A moment bootstrap for the attractive Hubbard model on the strained honeycomb lattice at n = 2/3

Spin-½ electrons move on an infinite two-dimensional lattice with sites A and B in each cell. Each cell's bonds, with the far end's cell offset in brackets, are of two types:
  α (zigzag chains): B–A(1,0), B–A(0,1), with t = 1
  β (between chains): A–B, with t = 0.7
Each site has three bonds.

  H = −Σ_bonds t T_ij + Σ_sites U d_i,

with T_ij = Σ_σ (c†_iσ c_jσ + h.c.), n_i = n_i↑ + n_i↓ and d_i = n_i↑ n_i↓. Here U = −4. There are n = 2/3 electrons per site, or 4/3 per cell, and e is the ground-state energy per site. Which families of operators raise the lower bound on e most?

Bounds on e are rounded outwards (lower ones down, upper ones up). Gaps and percentages come from the rounded bounds.

For any operators O_a, the matrix ⟨O_a† O_b⟩ is positive semidefinite. The expectation values (moments) of a ground state averaged over the symmetries of H obey this. So the least energy of all symmetric moments that do, and that have the given density, is a lower bound, which a sum of squares certifies. Sites are named by position, so B10 is site B of cell (1,0). The equation of motion
  [c↑(A11), H] = −[c↑(B01) + c↑(B10)] − 4 n↓(A11) c↑(A11) − 0.7 c↑(B11)
suggests which O to try.

Positive density matrices on single bonds, kept throughout, give e ≥ −2.5862. At that optimum the amplitudes g = ⟨c†_i↑ c_j↑⟩ around a site have Σg² = 3 × 0.3126² ≈ 0.293, above Pauli's limit ⟨n↑⟩(1 − ⟨n↑⟩) = 0.333 × 0.667 ≈ 0.222. Operators are taken from windows: those of radius 0 to 3, counted in bonds, around the sites B00 A01 hold 2, 6, 14 and 24 sites. Taking as O every c_i and c†_i in the largest window gives −2.3706. That optimum has Σg² = 3 × 0.224² ≈ 0.151. The site is empty, spin up, spin down or doubly occupied with probabilities 0.6234, 0.0433, 0.0433 and 0.2900, for which Cauchy–Schwarz allows 0.0433(√0.6234 + √0.2900)² ≈ 0.076, so no state has these moments. Adding b_iσ = (2n_i,−σ − 1)c_iσ gives −2.0073. With windows of radius 0, 1, 2 and 3 this bound is −2.5862, −2.0521, −2.0162 and −2.0073.

Upper bounds come from trial states. Uncorrelated sites, filled at random so as to minimize just the on-site terms, have energy −4/3. A BCS state (on-site pair amplitudes up to 0.35) gives e ≤ −1.8297. Separate strips holding 8/9 of the bonds, in matrix-product states of bond dimension 120, give e ≤ −1.8575. A gap is the distance from a lower bound to −1.8575, relative to the energy −4/3 + 1.8575 ≈ 0.5242 gained over the uncorrelated sites.

Each round now tries every remaining family and keeps the best. One-site operators fill the window of radius 2, and the others that of radius 1, which has 5 bonds. Here a pair i, j is a bond; a triple i, j, k is any three connected sites; l is two bonds from i; ñ_i = n_i − 1; S is the spin. Adjoints and all spin components are included. The 4-site ρ is the density matrix of the sites A00 B00 A01 A10. A ground state also has ⟨[H, O]⟩ = 0, which is tried for number-conserving O of low degree whose equation needs no new moments. Trials above a size limit were skipped. Each entry is the rise of the rounded lower bound, in percent of the distance 0.1498 from −2.0073 to the upper bound, and 0 stands for anything under 0.05.
family | new moments at first | round 1 | round 2 | round 3 | round 4 | round 5 | round 6
{n_i, n_i², S_i, c†_i c_j} | 135 | 0 | 0 | 0 | 0.2 | 0 | 0
{c_i c_i, c_i c_j} | 42 | 0 | 0 | 0.5 | 0 | 0 | 0
ñ_i c_j | 118 | 19.5 | kept | kept | kept | kept | kept
S_i c_j | 128 | 16.0 | 5.1 | 3.9 | 4.1 | kept | kept
c†_i c_j c_j | 117 | 6.2 | 7.5 | kept | kept | kept | kept
S_i S_j | 13 | 0 | 0 | 0 | 0 | 0 | 0
S_i b_j | 128 | 1.9 | 2.0 | 0.6 | 1.1 | 0.9 | 0.7
c†_i c_j c_k | 624 | 3.5 | 4.5 | 4.6 | kept | kept | kept
S_i S_l | 24 | 0 | 0 | 0 | 0 | 0 | 0
4-site ρ | 491 | 10.5 | 1.9 | 2.3 | 2.0 | not tried | not tried
⟨[H, O]⟩ = 0 | 0 | 0 | 0.1 | 0.1 | 0.5 | 1.2 | kept
Most of what S_i c_j offered in round 1 is also supplied by ñ_i c_j. Most of what 4-site ρ offered in round 1 is also supplied by ñ_i c_j.

In the ladder each row adds to those above it. The last columns are some uncertified means at one optimum. Sums and limits use their unrounded values.
added | moments | largest matrix | seconds for this solve alone | lower bound | gap | d_i | T_ij on α | T_ij on β | S_i·S_j on α | S_i·S_j on β | Σg² | its Cauchy–Schwarz limit
bonds only | 18 | 4 | <0.1 | −2.5862 | 139% | 0.225 | 1.250 | 1.250 | −0.163 | −0.163 | 0.293 | 0.162
c_i | 50 | 24 | <0.1 | −2.3706 | 98% | 0.290 | 0.897 | 0.897 | −0.065 | −0.065 | 0.151 | 0.076
b_i | 122 | 48 | 0.1 | −2.0073 | 29% | 0.245 | 0.829 | 0.562 | −0.052 | −0.034 | 0.106 | 0.139
ñ_i c_j | 240 | 58 | 0.2 | −1.9781 | 23% | 0.238 | 0.824 | 0.575 | −0.071 | −0.044 | 0.106 | 0.147
c†_i c_j c_j | 375 | 68 | 0.3 | −1.9668 | 21% | 0.236 | 0.829 | 0.557 | −0.059 | −0.035 | 0.105 | 0.150
c†_i c_j c_k | 1075 | 104 | 3 | −1.9599 | 20% | 0.235 | 0.821 | 0.563 | −0.065 | −0.032 | 0.104 | 0.150
S_i c_j | 1256 | 114 | 4 | −1.9538 | 18% | 0.235 | 0.817 | 0.559 | −0.051 | −0.024 | 0.103 | 0.151
⟨[H, O]⟩ = 0 | 1256 | 114 | 4 | −1.9520 | 18% | 0.230 | 0.833 | 0.568 | −0.053 | −0.025 | 0.107 | 0.156
S_i b_j | 1524 | 124 | 6 | −1.9509 | 18% | 0.230 | 0.833 | 0.569 | −0.053 | −0.026 | 0.107 | 0.157
all the others at once | 2093 | 124 | 10 | −1.9494 | 18% | 0.229 | 0.833 | 0.567 | −0.053 | −0.026 | 0.107 | 0.157
A spin with three neighbours has Σ_j S_i·S_j ≥ −1.25. In the row 'c_i', a site holds a spin with probability 0.087, which allows −0.109, yet the sum is −0.195. The later rows respect this to 0.01.

From the bound −1.9509 after round 6, leaving out c_i costs 0.0629; b_i costs 0.0174; ñ_i c_j costs 0.0086; c†_i c_j c_k costs 0.0070; S_i c_j costs 0.0065; c†_i c_j c_j costs 0.0059; ⟨[H, O]⟩ = 0 costs 0.0016; S_i b_j costs 0.0011.

The gap 0.0919 of the best bound splits among the terms of H by the difference of their uncertified means:
term | coefficient per site | mean in the bound | in the best trial state | part of the gap
d_i | −4 | 0.2295 | 0.2447 | −0.0608
T_ij on α bonds | −1 | 0.8330 | 0.7547 | 0.0783
T_ij on β bonds | −0.35 | 0.5668 | 0.3549 | 0.0742
These approximate parts add up to 0.0917.

Result: −1.9494 ≤ e ≤ −1.8575, a gap of 18%. The best mean-field energy found, −1.8297, is too high by 0.0278 to 0.1197.